Ground-state bootstrap of two planar rotors with chiral coupling

The angles φⱼ have period 2π, and nⱼ = −i ∂/∂φⱼ has no cut-off. H = n₁² + 2n₂² + V, with
  V = cos 2φ₁ + 3 sin(φ₁ − φ₂) + cos 2φ₂.
Bound the ground energy E₀ on both sides.

Bounds are rounded outwards (lower ones down, upper ones up). Gaps and growth factors come from the printed numbers.

The ground state is invariant under (φ₁, φ₂) → (−φ₁, −φ₂ + π) and (φ₁, φ₂) → (φ₁ + π, φ₂ + π). For an angle θ, write i[H, θ] = 2κm with [θ, m] = i, and V′ = i[m, V]. The stationarity of m sin tθ is the recursion 2κt⟨m cos tθ m⟩ = ⟨V′ sin tθ⟩ − ½κt³⟨cos tθ⟩. For instance, at t = 1:
  θ = 2φ₁: κ = 4, m = 0.5n₁, V′ = −sin 2φ₁ + 1.5 cos(φ₁ − φ₂)
    ⟨m cos θ m⟩ = (−2 − 8⟨cos 2φ₁⟩ + 3⟨sin(φ₁ + φ₂)⟩ + 2⟨cos 4φ₁⟩ + 3⟨sin(3φ₁ − φ₂)⟩)/32
  θ = φ₁ − φ₂: κ = 3, m = (n₁ − 2n₂)/3, V′ = (−2 sin 2φ₁ + 9 cos(φ₁ − φ₂) + 4 sin 2φ₂)/3
    ⟨m cos θ m⟩ = (−6⟨cos(φ₁ + φ₂)⟩ − 9⟨cos(φ₁ − φ₂)⟩ + 2⟨cos(3φ₁ − φ₂)⟩ + 9⟨sin(2φ₁ − 2φ₂)⟩ + 4⟨cos(φ₁ − 3φ₂)⟩)/36
  θ = 2φ₂: κ = 8, m = 0.5n₂, V′ = −1.5 cos(φ₁ − φ₂) − sin 2φ₂
    ⟨m cos θ m⟩ = (−2 − 3⟨sin(φ₁ + φ₂)⟩ − 16⟨cos 2φ₂⟩ + 3⟨sin(φ₁ − 3φ₂)⟩ + 2⟨cos 4φ₂⟩)/64

For a real periodic F, H is the local energy ε = (H exp F)/exp F plus a positive form in the operators ∂ⱼ − ∂ⱼF. Take
  F = −0.17 cos 2φ₁ − 0.56 sin(φ₁ − φ₂) − 0.09 cos 2φ₂
  ∂₁F = 0.34 sin 2φ₁ − 0.56 cos(φ₁ − φ₂)
  ∂₂F = 0.56 cos(φ₁ − φ₂) + 0.18 sin 2φ₂
  ε = −0.5606 + 0.32 cos 2φ₁ − 0.0112 sin(φ₁ + φ₂) + 1.32 sin(φ₁ − φ₂) + 0.28 cos 2φ₂ + 0.0578 cos 4φ₁ + 0.1904 sin(3φ₁ − φ₂) − 0.4704 cos(2φ₁ − 2φ₂) + 0.2016 sin(φ₁ − 3φ₂) + 0.0324 cos 4φ₂
A sum of squares proves ε ≥ −1.63, so E₀ ≥ −1.63. With more harmonics,
  F = −0.2 cos 2φ₁ − 0.7 sin(φ₁ − φ₂) − 0.11 cos 2φ₂ − 0.01 sin(3φ₁ − φ₂) + 0.03 cos(2φ₁ − 2φ₂) − 0.01 sin(φ₁ − 3φ₂)
  ε = −0.8703 + 0.1914 cos 2φ₁ − 0.0292 sin(φ₁ + φ₂) + 0.7488 sin(φ₁ − φ₂) + 0.095 cos 2φ₂ + 0.08 cos 4φ₁ − 0.0044 sin(3φ₁ + φ₂) + 0.17 sin(3φ₁ − φ₂) − 0.0009 cos(2φ₁ + 2φ₂) − 0.375 cos(2φ₁ − 2φ₂) + 0.004 sin(φ₁ + 3φ₂) + 0.118 sin(φ₁ − 3φ₂) + 0.0484 cos 4φ₂ + 0.012 sin(5φ₁ − φ₂) − 0.059 cos(4φ₁ − 2φ₂) − 0.1176 sin(3φ₁ − 3φ₂) − 0.0754 cos(2φ₁ − 4φ₂) + 0.0132 sin(φ₁ − 5φ₂) − 0.00055 cos(6φ₁ − 2φ₂) − 0.003 sin(5φ₁ − 3φ₂) + 0.0045 cos(4φ₁ − 4φ₂) − 0.0042 sin(3φ₁ − 5φ₂) − 0.00095 cos(2φ₁ − 6φ₂)
Now ε ≥ −1.47, so E₀ ≥ −1.47.

At level L, an operator O combines products of up to L of V's exponentials, and of up to L − 1 with one nⱼ. Every state has ⟨O†O⟩ ≥ 0, and the ground state is stationary and has ⟨O†[H, O]⟩ ≥ 0 too. The least and greatest ⟨H⟩ that they allow bound E₀, by exactly checked semidefinite duals. The gap is from the lower bound to the best trial energy, relative to the energy gained from V, −E₀ ≈ 1.27.

L | operators | lower, from ⟨O†O⟩ alone | lower | upper | gap | seconds
1 | 9 | −1.60 | −1.46 | none | 0.15 | 0.04
2 | 35 | −1.295 | −1.2667 | 0.67 | 0.0013 | 0.4
3 | 85 | −1.2680 | −1.26502321 | −0.44 | 2.4×10⁻⁷ | 6

Trial states give E₀ ≤ −0.73 (a product state) and E₀ ≤ −1.26502291 (all |nⱼ| ≤ 15). The bootstrap's upper bound can't pass about −1.04, the ground energy with n shifted by (0, 0.5), whose commutators are the same. With constraints left out at level 2:

restriction | lower | distance from the best trial energy grows by
no exponential multiplies an nⱼ | −1.314 | ×29
⟨O†[H, O]⟩ ≥ 0 only at level 1, stationarity kept | −1.291 | ×15
no product of two exponentials | −1.309 | ×26
no new operator uses 2φ₁ | −1.283 | ×11
no new operator uses 2φ₂ | −1.282 | ×10

The constraints bound other means too. The last two columns are uncertified.

mean of | certified at level 2, with ⟨H⟩ ≤ the trial energy | an optimum of ⟨O†O⟩ ≥ 0 at level 1 | product state
sin(φ₁ − φ₂) | [−0.609, −0.588] | −0.63 | −0.46
cos 2φ₁ | [−0.197, −0.180] | −0.27 | −0.46
cos 2φ₂ | [−0.0751, −0.0666] | −0.11 | 0.083
n₁² | [0.292, 0.316] | 0.27 | 0.60
n₁n₂ | [−0.236, −0.216] | −0.18 | 0 within 10⁻⁴
n₂² | [0.232, 0.254] | 0.19 | 0.21

Second-order perturbation theory gives −1.688, which is provably too low. The harmonic approximation min V + ½Σω, with min V ≈ −3.606 and ω ≈ 2.38, 4.76, gives −0.036, which is provably too high.